The magnetization curve of the spin-(5/2, ½, ½) Heisenberg distorted diamond chain

Each cell n ∈ ℤ has spins aₙ, bₙ and cₙ of lengths 5/2, ½ and ½ (ħ = 1), and

H = H₀ − h Sᶻ_total, with H₀ = Σₙ [aₙ·bₙ + cₙ·aₙ₊₁ + 2 bₙ·cₙ + 0.5 (aₙ·cₙ + bₙ·aₙ₊₁)].

Bound M, the ground state's Sᶻ per cell, for h ≥ 0.

Bounds on energies, M and h are rounded outwards (lower ones down, upper ones up). Widths come from the printed bounds.

Let e(h) be the ground-state energy per cell. At h = 5.5, the translates of

K = a₂·b₂ + c₁·a₂ + b₁·c₁ + b₂·c₂ + 0.5 a₂·c₂ + 0.5 b₁·a₂ − 5.5 aᶻ₂ − 2 bᶻ₁ − 3.5 bᶻ₂ − 3.5 cᶻ₁ − 2 cᶻ₂

add up to H. The lowest sectors of K begin at −13.853 for total Sᶻ = 3/2 (15 states), −15.3180 for 5/2 (11), −15.221 for 7/2 (5) and −15 for 9/2 (1). So e(5.5) ≥ −15.3180.

Below, L ≤ e comes in the same way from clusters of up to seven spins, with the best added operator that cancels between translates. These are separate certificates, which are not printed, and L(5.5) = −15.31309 improves on the bound from K. A matrix-product state with ⟨H₀⟩ ≤ ε and magnetization m (both rounded safely) gives e ≤ U = ε − hm, rounded up. Reversing all spins shows that M ≥ 0 for h > 0. A ground state at h is a trial state at h′, so (h′ − h)M ≤ U(h) − L(h′), and the best h′ on each side gives the last column. A cluster certificate proves M = 3.5 for h > 5.893.

h | ε | m | U | L | proved M
0 | −4.0859 | 1.5 | −4.0859 | −4.113 | within ±1.51
0.5 | −4.0859 | 1.5 | −4.8359 | −4.854 | 1.445 to 1.511
1 | −4.0859 | 1.5 | −5.5859 | −5.601 | 1.472 to 1.516
1.5 | −4.0859 | 1.5 | −6.3359 | −6.351 | 1.481 to 1.531
2 | −4.0859 | 1.5 | −7.0859 | −7.101 | 1.48 to 1.66
2.5 | −2.8476 | 2.0204 | −7.8986 | −7.912 | 1.59 to 2.33
3 | −1.5629 | 2.5 | −9.0629 | −9.06303 | 2.30 to 2.51
3.5 | −1.5629 | 2.5 | −10.3129 | −10.31303 | 2.49974 to 2.50010
4 | −1.5629 | 2.5 | −11.5629 | −11.56304 | 2.49987 to 2.50013
4.5 | −1.5629 | 2.5 | −12.8129 | −12.81305 | 2.49991 to 2.50019
5 | −1.5629 | 2.5 | −14.0629 | −14.06306 | 2.49993 to 2.50038
5.5 | −1.5629 | 2.5 | −15.3129 | −15.31309 | 2.49 to 2.88
6 | 4.25 | 3.5 | −16.75 | −16.75 | 3.5

The trial energy −4.0859 − 1.5h exceeds L(0) by at most 0.0271 and L(2) by at most 0.0151, so 1.5 − 0.0271/h ≤ M ≤ 1.5 + 0.0151/(2 − h) in between. For 0.5 ≤ h ≤ 1.5, this keeps M within 1.445 to 1.531, where 3/2 is 3/7 of saturation. The trial state at h = 0 has, averaged over n, ⟨aᶻₙ⟩ = 2.244, ⟨bᶻₙ⟩ = −0.372, ⟨cᶻₙ⟩ = −0.372, ⟨aₙ·bₙ⟩ = −1.692, ⟨cₙ·aₙ₊₁⟩ = −1.692, ⟨bₙ·cₙ⟩ = 0.195, ⟨aₙ·cₙ⟩ = −1.091 and ⟨bₙ·aₙ₊₁⟩ = −1.091.

The trial energy −1.5629 − 2.5h exceeds L(3) by at most 0.00013 and L(5.5) by at most 0.00019, so 2.5 − 0.00013/(h − 3) ≤ M ≤ 2.5 + 0.00019/(5.5 − h) in between. For 3.625 ≤ h ≤ 4.875, this keeps M within 2.49979 to 2.50031, where 5/2 is 5/7 of saturation. The trial state at h = 3 has, averaged over n, ⟨aᶻₙ⟩ = 2.487, ⟨bᶻₙ⟩ = 0.006, ⟨cᶻₙ⟩ = 0.006, ⟨aₙ·bₙ⟩ = −0.114, ⟨cₙ·aₙ₊₁⟩ = −0.114, ⟨bₙ·cₙ⟩ = −0.737, ⟨aₙ·cₙ⟩ = 0.139 and ⟨bₙ·aₙ₊₁⟩ = 0.139.

At h = 4.5, the rows 3 and 5.5 give (−9.06303 + 12.8129)/1.5 ≤ M ≤ (−12.8129 + 15.31309)/1. That interval depends on the cluster (a run of sites in the order a₁, b₁, c₁, a₂, …) as follows. The row b₁…c₂ beats the −15.3180 of K on the same cluster, because K has only simple weights and no other added operator.

best of up to three clusters of each length, by the sum of both L | L(3) | L(5.5) | M(4.5) | width, as a part of saturation | time
a₁…a₂ | −9.207 | −15.382 | 2.40 to 2.57 | 4.9% | 0.3 s
b₁…c₂ | −9.09 | −15.3157 | 2.481 to 2.503 | 0.63% | 0.2 s
a₁…c₂ | −9.0662 | −15.3144 | 2.4978 to 2.5015 | 0.11% | 1 s
first table (up to 7 spins) | −9.06303 | −15.31309 | 2.49991 to 2.50019 | 0.0080% | 5 s

The rounded table can't prove an exactly flat plateau, but it limits how wide one can be. A state of magnetization M has ⟨H₀⟩ ≥ L + hM for every row of the first table. To be a ground state it must lie at or below every trial energy, which is possible only between the fields listed here for chosen values of M.

M | ⟨H₀⟩ ≥ | lowest h | highest h
1/2 | −4.113 | 0 | (−4.0859 + 4.113)/(1.5 − 0.5) ≤ 0.03
3/2 | −4.101 | 0 | (−2.8476 + 4.101)/(2.0204 − 1.5) ≤ 2.41
5/2 | −1.56303 | (−1.56303 + 2.8476)/(2.5 − 2.0204) ≥ 2.67 | (4.25 + 1.56303)/(3.5 − 2.5) ≤ 5.82